Three lower bounds compared for a quadratic-plus-quartic potential in four dimensions

(a) A particle in four dimensions has H = −∇² + V with V = r⁴ + r²/2 (ħ²/2m = 1). E₀ is its lowest energy. Bound E₀ by a solvable potential, by a factorization and by Temple's inequality.
(b) E₀ is its lowest energy with angular momentum ℓ = 1. The rest is as in (a).

Bounds are rounded outwards (lower ones down, upper ones up), and energy variances are rounded up. Gaps, percentages and ratios of misses come from the rounded numbers as printed.

(a) The ground state has no node, so work among radial states. Here ∇²ψ = ψ″ + 3ψ′/r, with weight r³.

The harmonic potential V₀ = 25r²/9 has levels eₙ = (5/3)(4n + 4). Since
  V − V₀ + 21/16 = r⁴ − 41r²/18 + 21/16 = (r² − 41/36)² + 5/324 ≥ 0
min–max gives E₀ ≥ 20/3 − 21/16 = 257/48.

For real W(r), integrating ‖ψ′ + Wψ‖² by parts gives H = A†A + U, with A = d/dr + W and U = V + div W − W², where div W = W′ + 3W/r (it is enough to treat ψ that vanish near r = 0). As A†A ≥ 0, E₀ ≥ inf U, and a number lies under U if the difference can be written with no negative term. With W = br² + ar, U = (1 − b²)r⁴ − 2abr³ + (1/2 − a²)r² + 5br + 4a, and inf U is largest near a = 1.42 and b = 0.326. For W = r²/3 + 17r/12,
  div W = 5r/3 + 17/3 and W² = r⁴/9 + 17r³/18 + 289r²/144
  U = 8r⁴/9 − 17r³/18 − 217r²/144 + 5r/3 + 17/3
  U − 17/3 = 8r⁴/9 − 17r³/18 − 217r²/144 + 5r/3 = (8/9)r²(r − 5/4)² + (23/18)r(r − 417/368)² + 917r/35328 ≥ 0
so E₀ ≥ 17/3 > 5.6666.

Let E₁ be the next level in this sector. The harmonic potential V₀ = 4r² has levels eₙ = 2(4n + 4). Since
  V − V₀ + 25/8 = r⁴ − 7r²/2 + 25/8 = (r² − 7/4)² + 1/16 ≥ 0
min–max gives E₁ ≥ 16 − 25/8 = 103/8. If E₁ ≥ ρ, then (H − E₀)(H − ρ) ≥ 0, so a state of mean energy η < ρ and variance σ² gives Temple's bounds η − σ²/(ρ − η) ≤ E₀ ≤ η.

For ψ = (1 + r²/2)φ with φ = e^(−5r²/4), (H − 6)ψ = (r⁶/2 − 15r⁴/8 + 5r²/4)φ. Averaging over the normalized φ², ⟨rⁿ⁺²⟩/⟨rⁿ⟩ = (n + 4)/5, so ⟨r²⟩ = 4/5, ⟨r⁴⟩ = 24/25, ⟨r⁶⟩ = 192/125, ⟨r⁸⟩ = 384/125, ⟨r¹⁰⟩ = 4608/625 and ⟨r¹²⟩ = 64512/3125. Then
  ‖ψ‖² = ⟨r⁴/4 + r² + 1⟩ = 6/25 + 4/5 + 1 = 51/25
  (ψ, (H − 6)ψ) = ⟨r⁸/4 − 7r⁶/16 − 5r⁴/4 + 5r²/4⟩ = 96/125 − 84/125 − 6/5 + 1 = −13/125
  ‖(H − 6)ψ‖² = ⟨r¹²/4 − 15r¹⁰/8 + 305r⁸/64 − 75r⁶/16 + 25r⁴/16⟩ = 16128/3125 − 1728/125 + 366/25 − 36/5 + 3/2 = 1731/6250
so η = 6 + (−13/125)/(51/25) = 1517/255 and σ² = (1731/6250)/(51/25) − (13/255)² < 0.134. Thus E₀ ≥ 1517/255 − 0.134/(103/8 − 1517/255) > 5.9296.

So 5.9296 ≤ E₀ ≤ 5.9491, a gap of 0.33% of the zero-point energy. Numerically (uncertified) E₀ ≈ 5.94244. On the same scale the lower bounds 5.3541, 5.6666 and 5.9296 miss it by 9.9%, 4.6% and 0.22%, and the upper by 0.11%. Here Temple's inequality comes 0.27584/0.01284 ≈ 21 times closer than the factorization.

(b) Writing ψ = rYf(r), with Y a spherical harmonic, makes f a radial function in 6 dimensions, with ∇²f = f″ + 5f′/r and weight r⁵.

The harmonic potential V₀ = 4r² has levels eₙ = 2(4n + 6). Since
  V − V₀ + 49/16 = r⁴ − 7r²/2 + 49/16 = (r² − 7/4)² ≥ 0
min–max gives E₀ ≥ 12 − 49/16 = 143/16.

For real W(r), integrating ‖f′ + Wf‖² by parts gives H = A†A + U, with A = d/dr + W and U = V + div W − W², where div W = W′ + 5W/r (it is enough to treat f that vanish near r = 0). With W = br² + a, U = (1 − b²)r⁴ + (1/2 − 2ab)r² + 7br − a² + 5a/r, and inf U is largest near a = 0.963 and b = 0.992. For W = 39r²/40 + 39/40,
  div W = 273r/40 + 39/(8r) and W² = 1521r⁴/1600 + 1521r²/800 + 1521/1600
  U = 79r⁴/1600 − 1121r²/800 + 273r/40 − 1521/1600 + 39/(8r)
  r(U − 28/3) = 79r⁵/1600 − 1121r³/800 + 273r²/40 − 49363r/4800 + 39/8 = (r − 1)²[(79/1600)r(r − 3)² + (79/200)(r − 7/3)² + 7r/48 + 5/72] + 2(r − 23/20)² + 11r/1200 + 1/100 ≥ 0
so E₀ ≥ 28/3 > 9.3333.

The harmonic potential V₀ = 4r² has levels eₙ = 2(4n + 6). Since
  V − V₀ + 25/8 = r⁴ − 7r²/2 + 25/8 = (r² − 7/4)² + 1/16 ≥ 0
min–max gives E₁ ≥ 20 − 25/8 = 135/8.

For f = (1 + 2r²/3)φ with φ = e^(−4r²/3), (H − 10)f = (2r⁶/3 − 92r⁴/27 + 9r²/2 − 2)φ. Averaging over the normalized φ², ⟨rⁿ⁺²⟩/⟨rⁿ⟩ = 3(n + 6)/16, so ⟨r²⟩ = 9/8, ⟨r⁴⟩ = 27/16, ⟨r⁶⟩ = 405/128, ⟨r⁸⟩ = 3645/512, ⟨r¹⁰⟩ = 76545/4096 and ⟨r¹²⟩ = 229635/4096. Then
  ‖f‖² = ⟨4r⁴/9 + 4r²/3 + 1⟩ = 3/4 + 3/2 + 1 = 13/4
  (f, (H − 10)f) = ⟨4r⁸/9 − 130r⁶/81 − 11r⁴/27 + 19r²/6 − 2⟩ = 405/128 − 325/64 − 11/16 + 57/16 − 2 = −133/128
  ‖(H − 10)f‖² = ⟨4r¹²/9 − 368r¹⁰/81 + 12838r⁸/729 − 100r⁶/3 + 3659r⁴/108 − 18r² + 4⟩ = 25515/1024 − 21735/256 + 32095/256 − 3375/32 + 3659/64 − 81/4 + 4 = 859/1024
so η = 10 + (−133/128)/(13/4) = 4027/416 and σ² = (859/1024)/(13/4) − (133/416)² < 0.156. Thus E₀ ≥ 4027/416 − 0.156/(135/8 − 4027/416) > 9.6586.

So 9.6586 ≤ E₀ ≤ 9.6803, a gap of 0.22% of the height above the bottom of the well. Numerically (uncertified) E₀ ≈ 9.67491. On the same scale the lower bounds 8.9375, 9.3333 and 9.6586 miss it by 7.6%, 3.5% and 0.17%, and the upper by 0.056%. Here Temple's inequality comes 0.34161/0.01631 ≈ 21 times closer than the factorization.